A trapped atom with Weyl spin–orbit coupling

A spin-½ particle in three continuum dimensions has H = ½p² + ½r² + 0.25σ·p + 0.1σ·L, with Pauli matrices σ and ħ = m = 1. Enclose E, the third level of total angular momentum J = 1/2.

Bounds, including intermediate ones, are rounded outwards (lower ones down, upper ones up). Relative gaps and percentages come from the printed numbers.

The oscillator states (n, ℓ) in this sector have ℓ = 0 or 1, and energy 2n + ℓ + 3/2. On them σ·L = 0 and −2. The term in σ·p joins (n, 0) to (n, 1), with the squared element 0.0625(n + 3/2), and (n, 1) to (n + 1, 0), with 0.0625(n + 1). The sector is a chain with energies aᵢ and bonds bᵢ from i to i + 1:
i | n, ℓ | aᵢ | bᵢ²
0 | 0, 0 | 1.5 | 0.09375
1 | 0, 1 | 2.3 | 0.0625
2 | 1, 0 | 3.5 | 5/32
3 | 1, 1 | 4.3 | 0.125
4 | 2, 0 | 5.5 | 7/32
5 | 2, 1 | 6.3 | 0.1875
6 | 3, 0 | 7.5 | 9/32
7 | 3, 1 | 8.3 | 0.25

Cutting the chain gives upper bounds. For lower bounds, Cauchy–Schwarz trades each bond b of the tail for shifts −w and −b²/w of its two sites. If the tail then stays above ε, there are at most as many levels below ε as negative pivots dᵢ = aᵢ − ε − bᵢ²/dᵢ₊₁.

Keep 3 sites, with w alternating between 0.19 and 0.065 from b₂ on. Site 3 becomes 4.3 − 0.065 − (5/32)/0.19 ≥ 3.41, and site 4 becomes 5.5 − 0.19 − 0.125/0.065 ≥ 3.38. Every two sites these rise by 1.7 and 1.0. At ε = 3.37:
  d₂ = 0.13 − 0.19 ≈ −0.0600
  d₁ = −1.07 + 0.0625/0.0600 ≈ −0.0283
  d₀ = −1.87 + 0.09375/0.0283 ≈ 1.4
With two negative pivots, E ≥ 3.37. The plain cut at ε = 3.56 has
  d₂ = −0.06
  d₁ = −1.26 + 0.0625/0.0600 ≈ −0.218
  d₀ = −2.06 + 0.09375/0.218 ≈ −1.6
With three negative pivots, E ≤ 3.56.

Keep 6 sites, with w alternating between 0.047 and 0.058 from b₅ on. Site 6 becomes 7.5 − 0.058 − 0.1875/0.047 ≥ 3.4526382, and site 7 becomes 8.3 − 0.047 − (9/32)/0.058 ≥ 3.4038620. Every two sites these rise by 0.67 and 0.92. At ε = 3.3790150:
  d₅ = 2.920985 − 0.047 ≈ 2.873985
  d₄ = 2.120985 − (7/32)/2.873985 ≈ 2.044871172
  d₃ = 0.920985 − 0.125/2.044871172 ≈ 0.85985645473
  d₂ = 0.120985 − (5/32)/0.85985645473 ≈ −0.06073137736
  d₁ = −1.079015 + 0.0625/0.06073137736 ≈ −0.049892943
  d₀ = −1.879015 + 0.09375/0.049892943 ≈ 0.0000083
With two negative pivots, E ≥ 3.3790150. The plain cut at ε = 3.3790211 has
  d₅ = 2.9209789
  d₄ = 2.1209789 − (7/32)/2.920979 ≈ 2.04608962
  d₃ = 0.9209789 − 0.125/2.04608962 ≈ 0.859886757
  d₂ = 0.1209789 − (5/32)/0.859886757 ≈ −0.060731074
  d₁ = −1.0790211 + 0.0625/0.060731074 ≈ −0.0498939
  d₀ = −1.8790211 + 0.09375/0.0498939 ≈ −0.000034
With three negative pivots, E ≤ 3.3790211.

In exact arithmetic, with gaps relative to the oscillator energy 1:
sites | first w | lower | upper | relative gap | seconds
3 | 0.19 | 3.37 | 3.56 | 0.19 | 0.03
4 | 0.062 | 3.3788 | 3.3887 | 0.0099 | 0.04
5 | 0.077 | 3.37901 | 3.37938 | 3.7e-4 | 0.04
6 | 0.047 | 3.3790150 | 3.3790211 | 6.1e-6 | 0.04
8 | 0.042 | 3.37901512207 | 3.37901512281 | 7.4e-10 | 0.04

The eigenstate's weights on sites 0 to 5 are about 0.0012, 0.0462, 0.7822, 0.1653, 0.0049 and 1.3e-4 (uncertified). Second-order perturbation theory from site 2 gives 3.5 + 0.0625/1.2 − (5/32)/0.8 ≈ 3.3568, which is below the best lower bound by 2.2% of 1.

The lowest level at four values of J:
J | without σ·p | lower | upper
1/2 | 1.5 | 1.39304 | 1.39305
3/2 | 2.6 | 2.39780 | 2.39781
5/2 | 3.7 | 3.38258 | 3.38259
7/2 | 4.8 | 4.34918 | 4.34919
Of these, J = 1/2 is the lowest.